Ground-state phase diagram of the 4-state Potts model on the checkerboard lattice

The infinite checkerboard lattice consists of the integer points (x, y) with x + y odd, with metric R² = x² + y². Only symmetries that also keep the grid of points with x and y both even count. Each site has one of 4 colours s, and H = Σ J δ(sᵢ, sⱼ), counting each pair once, with couplings labelled by symmetry class.

class | R² | example | pairs per site
1 | 2 | (1,0) to (0,1) | 2
2 | 4 | (−1,0) to (1,0) | 1
3 | 8 | (−1,0) to (1,2) | 2

Bound the ground-state energy per site, E₀, for all real J₁, J₂ and J₃.

With spatial averages P = ⟨δ(sᵢ, sⱼ)⟩, the energy per site is E = 2J₁P₁ + J₂P₂ + 2J₃P₃. An inequality that holds in every state of a small cluster can be averaged over all the cluster's symmetry images. That makes it a linear constraint on these moments in any configuration, periodic or not. Below, a, b, c, … are the values on a cluster's sites, in order, and brackets give the classes of their pairs.

On the straight row a (0,−1), b (1,0), c (2,1) [ab, bc in class 1; ac in 3], weights 1, −1, 1 give ⟨Σ N²⟩ = 3 − 4P₁ + 2P₃ ≥ 1, or L₁ = 1 − 2P₁ + P₃ ≥ 0. Here N is the total weight of the sites of one colour, and 4 integers with a given sum have the least Σ N² when as equal as possible.
On the right triangle a (−1,0), b (1,0), c (0,1) [ac, bc in 1; ab in 2], weights 1, 1, −1 give ⟨Σ N²⟩ = 3 − 4P₁ + 2P₂ ≥ 1, or L₂ = 1 − 2P₁ + P₂ ≥ 0.

These, with the obvious P₁ ≥ 0, P₂ ≥ 0, 1 − P₂ ≥ 0, P₃ ≥ 0 and 1 − P₃ ≥ 0, enclose a polytope with 8 vertices. As E is linear, its least value at a vertex bounds E₀ from below.

vertex | k with Lₖ = 0 | P₁ | P₂ | P₃ | E
I | 1, 2 | 1 | 1 | 1 | 2J₁ + J₂ + 2J₃
II | – | 0 | 1 | 1 | J₂ + 2J₃
III | 2 | 1/2 | 0 | 1 | J₁ + 2J₃
IV | – | 0 | 0 | 1 | 2J₃
V | 1 | 1/2 | 1 | 0 | J₁ + J₂
VI | 1, 2 | 1/2 | 0 | 0 | J₁
VII | – | 0 | 1 | 0 | J₂
VIII | – | 0 | 0 | 0 | 0

Periodic structures realize these:
I: colour 1 everywhere.
II: colour 1 where x ≡ 1 mod 2; otherwise colour 2 (2-site cell).
III: colour 1 where x + y ≡ 1 mod 4; otherwise colour 2 (4-site √2×√2 cell).
IV: colour 1 at (1,0); colour 2 at (1,2); colour 3 at (0,1); otherwise colour 4, with periods (2,2), (2,−2) (4-site √2×√2 cell).
V: colour 1 at (1,0), (3,0), (0,1), (0,3); otherwise colour 2, with periods (4,0), (0,4) (8-site 2×2 cell).
VI: colour 1 at (1,0), (0,1), (2,1), (1,2); otherwise colour 2, with periods (4,0), (0,4) (8-site 2×2 cell).
VII: colour 1 at (1,0), (3,0); colour 2 at (0,1), (0,3); colour 3 at (2,1), (2,3); otherwise colour 4, with periods (4,0), (0,4) (8-site 2×2 cell).
VIII: colour 1 at (0,1), (2,1); colour 2 at (0,3), (2,3); colour 3 at (1,0), (1,2); otherwise colour 4, with periods (4,0), (0,4) (8-site 2×2 cell).

As all 8 are realized, the bound is always exact. A realized vertex is a ground state wherever no adjacent vertex (in brackets) is lower, for example:
II: J₁ ≥ 0 (I), J₂ ≤ 0 (IV), J₃ ≤ 0 (VII).
III: J₁ + J₂ ≥ 0 (I), J₁ ≤ 0 (IV), J₃ ≤ 0 (VI).
IV: J₂ ≥ 0 (II), J₁ ≥ 0 (III), J₃ ≤ 0 (VIII).
V: J₁ + 2J₃ ≥ 0 (I), J₂ ≤ 0 (VI), J₁ ≤ 0 (VII).
VI: J₁ + J₂ + 2J₃ ≥ 0 (I), J₃ ≥ 0 (III), J₂ ≥ 0 (V), J₁ ≤ 0 (VIII).
VII: J₃ ≥ 0 (II), J₁ ≥ 0 (V), J₂ ≤ 0 (VIII).
VIII: J₃ ≥ 0 (IV), J₁ ≥ 0 (VI), J₂ ≥ 0 (VII).

The last table starts from the box in which each moment has its own range, and admits the Lₖ by cluster size. It counts the region's vertices and those that a structure realizes. The searches whose results were kept took under 0.01 s, with candidate clusters and inequalities already listed.

inequalities | vertices | realized | relative volume
none | 8 | 5 | 1.50
up to 3 sites | 8 | 8 | 1.00